Zero-point energy of singlet HSnF with the exact kinetic energy

In singlet HSnF, let ρ₁ and ρ₂ be the vectors from the central Sn to H and F, in units of 1.793 and 1.961 Å, and θ the angle between them. Put uᵢ = 1/|ρᵢ|, zᵢ = 1 − uᵢ and d = cos θ + 0.061. With the commonest isotopes and the centre of mass removed, in cm⁻¹,

H = −5.203∇₁² − 0.2307∇₂² − (0.2091∇₁ + 0.1912∇₂)² + V₁ + V₂ + (5.203u₁² + 0.2307u₂²)(3150d² + 840d³) + W,
V₁ = 132000z₁² − 41000z₁³ + 20000z₁⁶,
V₂ = 301000z₂² − 480000z₂³ + 40000000z₂⁶,
W = 11000z₁z₂ + 6100z₁u₁d − 5300z₂u₁d.

The potential was fitted to B3LYP/def2-TZVPP gradients near equilibrium, except for the sixth powers, which were added to keep each Vᵢ above most of its quadratic term. The rounded numbers define H. Bound the lowest of its levels E₀ ≤ E₁ ≤ … with zero angular momentum. All claims are about this model, not about experiment.

Bounds, including any figure marked "at least", are rounded outwards (lower ones down, upper ones up), and the coefficients of inequalities in the safe direction. Gaps and percentages come from the printed bounds.

Three steps lead to a solvable operator below H. The term with the sum of gradients is the central Sn atom's kinetic energy, which is nonnegative and is dropped. By Sturm's theorem V₁ ≥ 107000z₁² and V₂ ≥ 249000z₂². And completing squares, 11000z₁z₂ ≥ −2040z₁² − 14900z₂², 6100z₁u₁d ≥ −6750z₁² − 265·5.203u₁²d² and −5300z₂u₁d ≥ −5100z₂² − 265·5.203u₁²d²; the bend on the other bond is lowered by the same 530d², to match.

At zero angular momentum ψ depends only on the lengths ρᵢ and on c = cos θ, and on ρ₁ρ₂ψ each −∇ᵢ² acts as −∂²/∂ρᵢ² + uᵢ²L², with L² = −∂_c(1 − c²)∂_c. What is left therefore separates, since both bonds see the same angular operator L² + 2620d² + 840d³. Its lowest levels λ are at least 50.25 and 150.96, as found in Legendre polynomials with the potential among high degrees replaced by its minimum.

Each bond is then a Kratzer problem k(−∂²/∂ρ² + λu²) + Dz², with levels D(1 − g/n²) for g = D/k and n = v + ½ + √(g + λ + ¼), v = 0, 1, …. For Sn–H, k = 5.203 and D = 107000 − 2040 − 6750 = 98210, so g ≈ 18875.6 and the lowest has n − √g ≈ 0.683662 and an energy of at least 970.16. For Sn–F, k = 0.2307 and D = 249000 − 14900 − 5100 = 229000, so g ≈ 992631 and the lowest has n − √g ≈ 0.525343 and an energy of at least 241.3. Adding the two bonds' energies at the same λ, for quanta (v₁, v₂, angular), gives E₀ ≥ 1211.46 from (0, 0, 0), E₁ ≥ 1669.74 from (0, 1, 0), E₂ ≥ 1747.5 from (0, 0, 1) and E₃ ≥ 2126.65 from (0, 2, 0) (300 ms).

That bound on E₀ is 197.2 under the best upper bound below, or 14% of E₀. In the best trial state below (uncertified), the central atom's kinetic energy accounts for 24.8 of it, the lowered stretching curves for 101.1 and the cross terms for 61.8; the other 9.5 is gained by relaxing the state.

Now take ρ₁^159.6 exp(−159ρ₁) ρ₂^1062.2 exp(−1061ρ₂) (1 − cos θ)^30(1 + cos θ)^26 times a polynomial in ρ₁, ρ₂ and cos θ. All integrals are rational multiples of its norm (4.3 s). The Ritz energy ε is an upper bound, and with E₁ ≥ 1669.74 and the variance σ², Temple's lower bound is ε − σ²/(1669.74 − ε), provided that the denominator is positive.

degree | functions | ε | σ² | Temple's bound | gap/E₀
0 | 1 | 1411 | 2665 | 1400 | 0.78%
2 | 10 | 1409.0 | 677.8 | 1406.3 | 0.19%
4 | 35 | 1408.658 | 10.20 | 1408.618 | 0.0028%
6 | 84 | 1408.6548 | 0.9307 | 1408.6511 | 0.00026%
8 | 165 | 1408.65449 | 0.08549 | 1408.65415 | 2.4×10⁻⁵%
10 | 286 | 1408.65447 | 0.01041 | 1408.65442 | 3.5×10⁻⁶%

So 1408.65442 ≤ E₀ ≤ 1408.65447 for singlet HSnF. The harmonic frequencies of this H are 1665.4, 611.6 and 566.6, and half their sum, 1421.8, is too high by at least 13. The best state has ⟨z₁⟩ = 0.00994, ⟨z₂⟩ = 0.00189 and ⟨d⟩ = −0.0053, uncertified.

Gaps and ratios use the printed bounds unless stated. Intermediate decimals and uncertified values are each rounded from full precision. The final lower bound is the row of degree 10.